¹⁰⁶Zr in the d5/2–s1/2–d3/2–g7/2 shell model with a surface delta force, spin 0

¹⁰⁶Zr is modelled as 16 neutrons outside an inert ⁹⁰Zr core, in the finite basis of the orbits 1d5/2, 2s1/2, 1d3/2 and 0g7/2 at ε = 0, 1.2, 2 and 2.2 MeV. They interact only through the surface delta force −4πA δ(Ω₁₂), with all radial integrals set to 1 and A = 0.2 MeV. Bound E, the lowest of the 28 levels with spin I = 0.

After allowing for any numerical error, bounds are rounded outwards (lower ones down, upper ones up). Gaps come from the printed numbers.

Some diagonal elements of the interaction V, in MeV:
s1/2–s1/2, J = 0: −0.20
s1/2–d3/2, J = 1, 2: 0, −0.16
s1/2–g7/2, J = 3, 4: 0, −0.18
d3/2–d3/2, J = 0, 2: −0.40, −0.08
d3/2–g7/2, J = 2…5: −0.41, 0, −0.13, 0
g7/2–g7/2, J = 0, 2, 4, 6: −0.80, −0.19, −0.09, −0.05
Between J = 0 pairs in d5/2, s1/2, d3/2, g7/2, V ≈ [−0.60, −0.35, −0.49, −0.69; −0.35, −0.20, −0.28, −0.40; −0.49, −0.28, −0.40, −0.57; −0.69, −0.40, −0.57, −0.80].

Average over all determinants of (d5/2)⁶ (s1/2)² (d3/2)⁴ (g7/2)⁴. Pair counts times means of the unrounded V are 15·(−0.1200) for d5/2–d5/2, 12·(−0.1000) for d5/2–s1/2, 24·(−0.1000) for d5/2–d3/2, 24·(−0.1000) for d5/2–g7/2, 1·(−0.2000) for s1/2–s1/2, 8·(−0.1000) for s1/2–d3/2, 8·(−0.1000) for s1/2–g7/2, 6·(−0.1333) for d3/2–d3/2, 16·(−0.1000) for d3/2–g7/2 and 6·(−0.1143) for g7/2–g7/2. With Σε = 19.2, this centroid, taken without regard to spin, is 6.51.

H is the sum over 120 pairs of V + (ε₁ + ε₂)/15, whose lowest eigenvalues are at least −1.822 (J = 0), −1.146 (J = 2), −0.608 (J = 4), −0.165 (J = 6), 0.016 (J = 4), 0.018 (J = 2), 0.079 (J = 3) and 0.080 (J = 0). So E ≥ 120·(−1.822) ≥ −218.64. By Yang's bound one pair state holds at most 16·6/(2·20) = 12/5 pairs, so filling the multiplets gives E ≥ (12/5)·(−1.822) + 12·(−1.146) + (108/5)·(−0.608) + (156/5)·(−0.165) + (108/5)·0.016 + 12·0.018 + (84/5)·0.079 + (12/5)·0.080 ≥ −34.33.

Minimizing ⟨H⟩ over two-body density matrices that obey necessary conditions gives a lower bound. Coupled to good angular momentum, the matrix has 94 entries, with ⟨I²⟩ = 0. D, Q and G require ⟨O†O⟩ ≥ 0 for O = aa, a†a† and a†a, and T1 and T2 require ⟨O†O + OO†⟩ ≥ 0 for a†a†a† and a†a†a, in blocks labelled by the rank of O. Where a row's optimum clearly violates a block not yet imposed, one is named.
conditions | blocks, largest size | E ≥ | gap | violated eigenvalue | time
D | 7, 8 | −129.0865 | 6949% | G(1): −15 | 30 ms
DQ | 14, 8 | 0.9698 | 188% | G(1): −0.50 | 50 ms
DG | 15, 13 | 4.4172 | 8.8% | Q(0): −0.21 | 0.1 s
DQG | 22, 13 | 4.5656 | 1.1% | T2(5/2): −0.021 | 0.1 s
+T1 | 31, 28 | 4.5656 | 1.1% | T2(5/2): −0.021 | 0.3 s
+T2 | 41, 89 | 4.5842 | 0.11% | – | 3 s
From above, seniority 0 (9 states, 0.2 s) gives 4.5912 and diagonalization (565 states, 0.1 s) gives 4.5863. So 4.5842 ≤ E ≤ 4.5863 MeV, with the lower bound from the +T2 row, whose own certificate isn't printed. Gaps to that upper bound are shares of 1.9237 MeV, the trial state's gain below the centroid.

In the trial state, the DQG certificate's squares make up its gap of 0.0207 MeV (Q 76%, G 24%). Of its 8 G blocks, these matter most. Listed, from unrounded values, are the lowest eigenvalue at the DQ optimum, the MeV lost if the block is dropped, its squares' value in the trial state, and the main transitions in its leading square (where that is well determined).
block | eigenvalue | loss | value | transitions
(3) | −0.50 | 0.37 | 0.002 | 41% s1/2→d5/2, 31% d5/2→d5/2, 13% d5/2→s1/2
(1) | −0.50 | 0.31 | 0.001 | –
(5) | −0.26 | 0.17 | <0.001 | 41% g7/2→d3/2, 27% g7/2→g7/2, 23% d3/2→g7/2

The orbits' occupations (uncertified), and the number of pairs in the fullest J = 0 state:
optimum | d5/2 | s1/2 | d3/2 | g7/2 | pairs
DQ | 5.61 | 1.68 | 3.00 | 5.71 | 4.47
DQG | 5.88 | 1.88 | 3.12 | 5.12 | 2.09
+T1 | 5.88 | 1.88 | 3.12 | 5.12 | 2.09
+T2 | 5.88 | 1.88 | 3.09 | 5.14 | 2.10
seniority 0 | 5.88 | 1.88 | 3.09 | 5.15 | 2.11
diagonalization | 5.89 | 1.88 | 3.09 | 5.15 | 2.10

The lowest level of each of these spins, with the same H, has these two lower bounds and upper bound:
I | DQG | +T2 | E ≤
0 | 4.56 | 4.58 | 4.59
2 | 4.62 | 4.69 | 5.21
4 | 4.79 | 5.01 | 5.68
6 | 5.10 | 5.56 | 5.89
8 | 5.78 | 6.38 | 6.59
10 | 7.39 | 8.56 | 8.62
Above the I = 0 level, I = 2 lies at 0.10 to 0.63, I = 4 lies at 0.42 to 1.10 and I = 6 lies at 0.97 to 1.31 MeV, and I = 8 and 10 lie above it too.